A lower bound worked in full for H₂SiCH⁻ with Si–H2 at 2.2 Å, (4e, 4o)

The model geometry is planar Cs, with these bond lengths in Å: Si–C 1.72; C–H1 1.11; Si–H2 1.51; Si–H3 1.54. Angles: H2–Si–C 120°, H3–Si–C 136°, H1–C–Si 112°. Dihedral: H2–Si–C–H1 180°. From there Si–H2 is set to 2.2 Å, the pieces moving rigidly. H is the Coulomb Hamiltonian of 4 electrons in the 4 natural orbitals of a ¹A′ CASSCF/cc-pVDZ solution, with 10 inner orbitals (9 a′, 1 a″) kept full.

Orbitals (Cs labels; main atomic weights):
1 (a′): σ(Si–H2); H2 1s 62%, Si 3p 26%
2 (a″): π(Si–C); Si 3p 59%, C 2p 40%
3 (a″): π*(Si–C); C 2p 56%, Si 3p 41%
4 (a′): σ*(Si–H2); H2 1s 38%, Si 3p 34%

With E_pq = Σ_σ a†_pσ a_qσ, and leaving out the constant energy of the nuclei and inner orbitals, H = Σ h_pq E_pq + ½ Σ (pq|rs)(E_pq E_rs − δ_qr E_ps). The integrals below, rounded to whole millihartrees (mEh), define this finite model, whose lower bounds say nothing about the continuum. Those not related to them by permutation symmetry are zero.
h₁₁ = −1086, h₂₂ = −847, h₃₃ = −671, h₄₄ = −827, h₁₄ = 3, h₂₃ = 42
(11|11) = 459, (22|22) = 344, (33|33) = 362, (44|44) = 449, (11|22) = 217, (11|33) = 222, (11|44) = 438, (22|33) = 341, (22|44) = 244, (33|44) = 248
(12|12) = 6, (13|13) = 10, (14|14) = 134, (23|23) = 101, (24|24) = 10, (34|34) = 15
(11|14) = 80, (11|23) = −40, (12|13) = −7, (12|24) = −7, (12|34) = 8, (13|24) = 8, (13|34) = −12, (14|22) = −48, (14|23) = 10, (14|33) = −48, (14|44) = 59, (22|23) = 36, (23|33) = 54, (23|44) = −42, (24|34) = −10

Enclose its lowest singlet energy E by a trial state and a certificate short enough to check.

Energy bounds are rounded outwards (lower ones down, upper ones up), and floors on eigenvalues and the certificate's constant are rounded down. Gaps come from the printed energies.

The determinant Φ with occupations |2200⟩ has E₀ = 2h₁₁ + 2h₂₂ + (11|11) + (22|22) + 4(11|22) − 2(12|12) = −2207. These orthogonal functions have its spin:
E₄₁²Φ/2, with coupling to Φ (14|14) = 134, lies −2h₁₁ + 2h₄₄ − (11|11) + (44|44) − 4(11|22) + 4(22|44) + 2(12|12) − 2(24|24) = 608 above it
E₃₂²Φ/2, with coupling to Φ (23|23) = 101, lies −2h₂₂ + 2h₃₃ − (22|22) + (33|33) − 4(11|22) + 4(11|33) + 2(12|12) − 2(13|13) = 382 above it
E₃₁²E₄₂²Φ/4, with coupling to Φ 0
On Φ and these, H − E₀ has the lower triangle [0; 134, 608; 101, 0, 382; 0, 101, 134, 984]. The coefficients 1, −0.21, −0.25, 0.05 give E ≤ −2207 − 59.1032/1.1091 ≤ −2260.28. Full CI, which is numerically exact, gives E ≤ −2261.642, so the correlation energy E₀ − E is 54.642 mEh.

On 4 electrons, H is a sum over pairs of K = (h + h′)/3 + v, where h and h′ act on the pair's two electrons and v is their repulsion. A singlet has on average 3 singlet and 3 triplet pairs. Each costs at least K's lowest eigenvalue for its spin (the D condition). The normalized pair 11 has 2×(−1086)/3 + 459 = −265.0, and 12 has (−1086 − 847)/3 + 217 ± 6. Here are K's blocks, as rounded lower triangles, each with a floor on its eigenvalues that was proved by exact elimination.
Singlet 11, 14, 22, 23, 33, 44: [−265.0; 114.6, −65.7; 6.0, −9.9, −220.7; −9.9, 16.0, 70.7, −64.0; 10.0, −17.0, 101.0, 96.2, −85.3; 134.0, 84.9, 10.0, −14.1, 15.0, −102.3] ≥ −355.4
Singlet 12, 13, 24, 34: [−421.3; −33.0, −353.7; −54.0, 18.0, −304.0; 18.0, −59.0, −38.0, −236.3] ≥ −449.6
Triplet 12, 13, 24, 34: [−433.3; −19.0, −373.7; 40.0, −2.0, −324.0; −2.0, 35.0, −18.0, −266.3] ≥ −451.2
Triplet 14: at least −333.7
Triplet 23: −266.0
So E ≥ −3×449.6 − 3×451.2 = −2702.4, a gap of 807% of the correlation energy.

Holes give the Q condition. The full shell has the Fock elements F₁₁ = −1086 + 459 + 2×217 − 6 + 2×222 − 10 + 2×438 − 134 = 977, F₂₂ = −847 + 344 + 2×217 − 6 + 2×341 − 101 + 2×244 − 10 = 984, F₃₃ = −671 + 362 + 2×222 − 10 + 2×341 − 101 + 2×248 − 15 = 1187, F₄₄ = −827 + 449 + 2×438 − 134 + 2×244 − 10 + 2×248 − 15 = 1323, F₁₄ = −31 and F₂₃ = −15, and the energy tr(h + F) = 1040. Its 4 holes have −F for h and the same repulsion, and form 3 singlet and 3 triplet pairs.
Singlet 11, 14, 22, 23, 33, 44: [−192.3; 127.8, −194.7; 6.0, −9.9, −312.0; −9.9, 16.0, 58.0, −281.7; 10.0, −17.0, 101.0, 83.4, −429.3; 134.0, 98.1, 10.0, −14.1, 15.0, −433.0] ≥ −511.2
Singlet 12, 13, 24, 34: [−430.7; −42.0, −489.3; −44.7, 18.0, −515.0; 18.0, −49.7, −47.0, −573.7] ≥ −612.1
Triplet 12, 13, 24, 34: [−442.7; −28.0, −509.3; 30.7, −2.0, −535.0; −2.0, 25.7, −27.0, −603.7] ≥ −619.4
Triplet 14: at least −462.7
Triplet 23: at least −483.7
So E ≥ 1040 − 3×612.1 − 3×619.4 = −2654.5, a gap of 719%.

Subtracting squares first does better. Let γ_pq = ⟨E_pq⟩ and Γ_pq,rs = Σ_στ ⟨a†_pσ a†_qτ a_sτ a_rσ⟩ = Γ_qp,sr = Γ_rs,pq in a real state, so that ⟨H⟩ = Σ h_pq γ_pq + ½ Σ (pr|qs) Γ_pq,rs. ‖B‖² is ⟨B†B⟩ summed over any spin components, P†_pq = a†_p↑a†_q↓ + a†_q↑a†_p↓ (one term if p = q), and σ_pq = a†_p σ a_q with Pauli's matrices.
s₁ = ‖P†₁₁ + 0.89P†₁₄ + 0.21P†₄₄‖² = 2.6283 − 1.7921γ₁₁ − 0.8362γ₄₄ − 2.1538γ₁₄ + 0.5Γ₁₁,₁₁ + 0.7921Γ₁₄,₁₄ + 0.7921Γ₁₄,₄₁ + 0.02205Γ₄₄,₄₄ + 1.78Γ₁₁,₁₄ + 0.21Γ₁₁,₄₄ + 0.3738Γ₁₄,₄₄
s₂ = ‖P†₂₂ + 0.6P†₂₃ + 0.26P†₃₃‖² = 1.7876 − 1.36γ₂₂ − 0.4276γ₃₃ − 1.512γ₂₃ + 0.5Γ₂₂,₂₂ + 0.36Γ₂₃,₂₃ + 0.36Γ₂₃,₃₂ + 0.0338Γ₃₃,₃₃ + 1.2Γ₂₂,₂₃ + 0.26Γ₂₂,₃₃ + 0.312Γ₂₃,₃₃
s₃ = ‖P†₂₂ + 0.26P†₃₃ + 0.21P†₁₁ + 0.11P†₄₄‖² = 1.1238 − 0.0441γ₁₁ − γ₂₂ − 0.0676γ₃₃ − 0.0121γ₄₄ + 0.02205Γ₁₁,₁₁ + 0.5Γ₂₂,₂₂ + 0.0338Γ₃₃,₃₃ + 0.00605Γ₄₄,₄₄ + 0.21Γ₁₁,₂₂ + 0.0546Γ₁₁,₃₃ + 0.0231Γ₁₁,₄₄ + 0.26Γ₂₂,₃₃ + 0.11Γ₂₂,₄₄ + 0.0286Γ₃₃,₄₄
s₄ = ‖σ₁₄ − 0.21σ₄₁ − 0.07σ₃₂ + 0.04σ₂₃‖² = 0.1323γ₁₁ + 0.0147γ₂₂ + 0.0048γ₃₃ + 3γ₄₄ − 2.0882Γ₁₄,₁₄ − 1.0441Γ₁₄,₄₁ − 0.013Γ₂₃,₂₃ − 0.0065Γ₂₃,₃₂ + 1.26Γ₁₁,₄₄ + 0.3136Γ₁₂,₃₄ + 0.1568Γ₁₂,₄₃ − 0.2188Γ₁₃,₂₄ − 0.1094Γ₁₃,₄₂ + 0.0168Γ₂₂,₃₃
s₅ = ‖P†₁₁ − 0.23P†₂₂ + 0.2P†₄₄‖² = 1.0929 − γ₁₁ − 0.0529γ₂₂ − 0.04γ₄₄ + 0.5Γ₁₁,₁₁ + 0.02645Γ₂₂,₂₂ + 0.02Γ₄₄,₄₄ − 0.23Γ₁₁,₂₂ + 0.2Γ₁₁,₄₄ − 0.046Γ₂₂,₄₄
s₆ = ‖E₁₄ + 0.86E₂₃ + 0.26E₃₂ + 0.25E₄₁‖² = 0.0625γ₁₁ + 0.0676γ₂₂ + 0.7396γ₃₃ + γ₄₄ + 1.0625Γ₁₄,₄₁ + 0.8072Γ₂₃,₃₂ + 0.5Γ₁₁,₄₄ + 0.95Γ₁₂,₄₃ + 1.85Γ₁₃,₄₂ + 0.4472Γ₂₂,₃₃
s₇ = ‖E₁₃ − 0.89E₄₃ − 0.57E₁₂‖² = 0.3249γ₂₂ + 1.7921γ₃₃ − 1.14γ₂₃ + 0.3249Γ₁₂,₂₁ + Γ₁₃,₃₁ + 0.7921Γ₃₄,₄₃ − 1.14Γ₁₂,₃₁ + 1.0146Γ₁₃,₂₄ − 1.78Γ₁₃,₃₄
s₈ = ‖E₂₄ − 0.85E₃₄ − 0.68E₂₁‖² = 0.4624γ₁₁ + 1.7225γ₄₄ − 1.36γ₁₄ + 0.4624Γ₁₂,₂₁ + Γ₂₄,₄₂ + 0.7225Γ₃₄,₄₃ − 1.36Γ₁₂,₂₄ + 1.156Γ₁₃,₂₄ − 1.7Γ₂₄,₄₃

In ⟨H⟩ − 123.9s₁ − 93.9s₂ − 77s₃ − 48s₄ − 50.8s₅ − 12s₆ − 12.1s₇ − 10s₈, these coefficients change:
constant: −2.6283×123.9 − 1.7876×93.9 − 1.1238×77 − 1.0929×50.8 ≥ −635.56
γ₁₁: −1086 + 1.7921×123.9 + 0.0441×77 − 0.1323×48 + 50.8 − 0.0625×12 − 0.4624×10 ≈ −821.49
γ₂₂: −847 + 1.36×93.9 + 77 − 0.0147×48 + 0.0529×50.8 − 0.0676×12 − 0.3249×12.1 ≈ −645.06
γ₃₃: −671 + 0.4276×93.9 + 0.0676×77 − 0.0048×48 − 0.7396×12 − 1.7921×12.1 ≈ −656.43
γ₄₄: −827 + 0.8362×123.9 + 0.0121×77 − 3×48 + 0.04×50.8 − 12 − 1.7225×10 ≈ −893.66
γ₁₄: 6 + 2.1538×123.9 + 1.36×10 ≈ 286.46
γ₂₃: 84 + 1.512×93.9 + 1.14×12.1 ≈ 239.77
Γ₁₁,₁₁: 229.5 − 0.5×123.9 − 0.02205×77 − 0.5×50.8 ≈ 140.45
Γ₁₂,₂₁: 6 − 0.3249×12.1 − 0.4624×10 ≈ −2.56
Γ₁₃,₃₁: 10 − 12.1 = −2.1
Γ₁₄,₁₄: 438 − 0.7921×123.9 + 2.0882×48 ≈ 440.09
Γ₁₄,₄₁: 134 − 0.7921×123.9 + 1.0441×48 − 1.0625×12 ≈ 73.23
Γ₂₂,₂₂: 172 − 0.5×93.9 − 0.5×77 − 0.02645×50.8 ≈ 85.21
Γ₂₃,₂₃: 341 − 0.36×93.9 + 0.013×48 = 307.82
Γ₂₃,₃₂: 101 − 0.36×93.9 + 0.0065×48 − 0.8072×12 ≈ 57.82
Γ₂₄,₄₂: 10 − 10 = 0
Γ₃₃,₃₃: 181 − 0.0338×93.9 − 0.0338×77 ≈ 175.22
Γ₃₄,₄₃: 15 − 0.7921×12.1 − 0.7225×10 ≈ −1.81
Γ₄₄,₄₄: 224.5 − 0.02205×123.9 − 0.00605×77 − 0.02×50.8 ≈ 220.29
Γ₁₁,₁₄: 160 − 1.78×123.9 ≈ −60.54
Γ₁₁,₂₂: 6 − 0.21×77 + 0.23×50.8 ≈ 1.51
Γ₁₁,₃₃: 10 − 0.0546×77 ≈ 5.8
Γ₁₁,₄₄: 134 − 0.21×123.9 − 0.0231×77 − 1.26×48 − 0.2×50.8 − 0.5×12 ≈ 29.56
Γ₁₂,₂₄: −14 + 1.36×10 = −0.4
Γ₁₂,₃₁: −14 + 1.14×12.1 ≈ −0.21
Γ₁₂,₃₄: 16 − 0.3136×48 ≈ 0.95
Γ₁₂,₄₃: 20 − 0.1568×48 − 0.95×12 ≈ 1.07
Γ₁₃,₂₄: 16 + 0.2188×48 − 1.0146×12.1 − 1.156×10 ≈ 2.67
Γ₁₃,₃₄: −24 + 1.78×12.1 ≈ −2.46
Γ₁₃,₄₂: 20 + 0.1094×48 − 1.85×12 ≈ 3.05
Γ₁₄,₄₄: 118 − 0.3738×123.9 ≈ 71.69
Γ₂₂,₂₃: 72 − 1.2×93.9 = −40.68
Γ₂₂,₃₃: 101 − 0.26×93.9 − 0.26×77 − 0.0168×48 − 0.4472×12 ≈ 50.39
Γ₂₂,₄₄: 10 − 0.11×77 + 0.046×50.8 ≈ 3.87
Γ₂₃,₃₃: 108 − 0.312×93.9 ≈ 78.7
Γ₂₄,₄₃: −20 + 1.7×10 = −3
Γ₃₃,₄₄: 15 − 0.0286×77 ≈ 12.8
Sharing each, unrounded, among its equal moments gives new integrals, and a new K.
Singlet 11, 14, 22, 23, 33, 44: [−266.75; 24.71, −58.40; 1.51, −9.90, −259.63; −9.90, 16.00, 27.75, −68.19; 5.80, −16.97, 50.39, 112.17, −87.17; 29.56, 118.21, 3.87, −14.14, 12.80, −155.20] ≥ −274.72
Singlet 12, 13, 24, 34: [−274.40; −0.14, −272.74; −0.46, 2.86, −268.90; 1.01, −1.49, −3.54, −270.51] ≥ −274.71
Triplet 12, 13, 24, 34: [−269.29; 0.06, −268.54; 0.06, −0.19, −268.90; −0.06, −0.97, −0.54, −266.89] ≥ −269.41
Triplet 14: at least −204.85
Triplet 23: at least −183.84
So E ≥ −635.56 − 3×274.72 − 3×269.41 = −2267.95, a gap of 12%, and with the short trial state −2267.95 ≤ E ≤ −2260.28.

What each square buys, with the weights optimized afresh each time:
square | E ≥ with those up to it | E ≥ with all but it
s₁ | −2497 | −2457.3
s₂ | −2355.0 | −2343.4
s₃ | −2330.7 | −2310.9
s₄ | −2314.0 | −2317.8
s₅ | −2284.3 | −2302.4
s₆ | −2280.7 | −2282.2
s₇ | −2275.9 | −2280.6
s₈ | −2267.2 | −2275.9

A semidefinite program over all squares of aa, a†a† and a†a (DQG) certifies −2262.884 (a gap of 2.3%, in 0.02 s). Adding T1 and T2′, the sums of two squares of cubic operators whose three-electron terms cancel, gives −2261.646 (a gap of 0.0073%, in 0.05 s).